Three proposed lower bounds for masses 5, 1 and ∞ and charges −1, −2 and 3/2

In the 3D continuum (ħ = 1), three particles with masses 5, 1 and ∞ and charges −1, −2 and 3/2 have
H = p₁²/10 + p₂²/2 + 2/r₁₂ − 3/(2r₁₃) − 3/r₂₃.
E is the bottom of the spectrum, with particle 3 fixed.
Test these claims.
(a) The state exp(−15r₁₃/2 − 3r₂₃) minimizes the rest of H, and any change to it costs energy, so adding its repulsion gives E ≥ −81/8 + 2·885/343.
(b) Particle 1 has at least −45/8, and screens particle 2's attraction from 3 to 1, so E ≥ −45/8 − 1·1²/2.
(c) 1/r₁₂ ≥ 1/(r₁₃ + r₂₃) ≥ (1/r₁₃ + 1/r₂₃)/4 lowers both attractions by 1/2, so E ≥ −5·1²/2 − (5/2)²/2.

Final and intermediate bounds are rounded outwards (lower ones down, upper ones up) unless marked otherwise, with their coefficients rounded in the safe direction. The gap comes from the printed bounds.

1. A trial state. Any state's mean energy bounds E from above. Put r₁₂ = x + y, r₁₃ = x + z, r₂₃ = y + z, with volume r₁₂r₁₃r₂₃ dx dy dz. For the weight exp(−αx − βy − γz), let Π = αβγ. In units of 1/Π³, the overlap (the integral of 1) is 2(α + β + γ)(αβ + αγ + βγ) − 4Π, and the integral of 1/r₁₂ is 2α²β² + (α + β + γ)Π. By parts, ψ = e^(−F) has ⟨p²⟩ = ⟨∇²F⟩/2. Take ψ = exp(r₁₂/2 − 5r₁₃ − 3r₂₃/2).
ψ² has (α, β, γ) = (9, 2, 13), Π = 234 and overlap 2·24·161 − 4·234 = 6792. 1/r₁₂ gives 2·18² + 5616 = 6264, 1/r₁₃ gives 2·117² + 5616 = 32994 and 1/r₂₃ gives 2·26² + 5616 = 6968.
Then p₁² gives −(1/2)·6264 + 5·32994 = 161838 and p₂² gives −(1/2)·6264 + (3/2)·6968 = 7320. The kinetic energy is 0.1·161838 + (1/2)·7320 = 19843.8 and the net attraction is −2·6264 + (3/2)·32994 + 3·6968 = 57867.
Multiplying the exponents by λ gives ⟨H⟩ ≤ 2.9217λ² − 8.5198λ. At λ ≈ 1.458, E ≤ −8.5198²/(4·2.9217) ≤ −6.211.

2. A bound that holds. Without 2/r₁₂ the ground state is exp(−15r₁₃/2 − 3r₂₃), at −45/8 − 9/2 = −81/8, and the next level is 27/8 higher. The bare ground state has ⟨r₁₂⟩ = 3/15 + 3/6 − (3·(15/2)² + 7·(15/2)·3 + 3·3²)/(2·(21/2)³) ≤ 0.5475, so by Cauchy–Schwarz 2/r₁₂ is at least 2/0.5475 times its projector. That lifts this one state and leaves the next level where it is.
E ≥ −81/8 + min(2/0.5475, 27/8) = −6.75.

3. The claims.
(a) comes to −4.965 (rounded down), and is false: the trial state lies at least 1.246 below it. A small change costs only at second order, and lowers the repulsion at first order. First-order perturbation theory is an upper bound.
(b) comes to −6.125, and is false: the trial state lies at least 0.086 below it. By Newton's theorem 2/r₂₃ is the most that a spherical cloud can repel, so this is an upper bound.
(c) comes to −5.625, and is false: the trial state lies at least 0.586 below it. The second inequality is reversed: at the radii 2/15 and 2/3 its sides are 1.25 and 2.25.

Result: −6.75 ≤ E ≤ −6.211. The gap is 8.7% of the trial state's total binding, 6.211.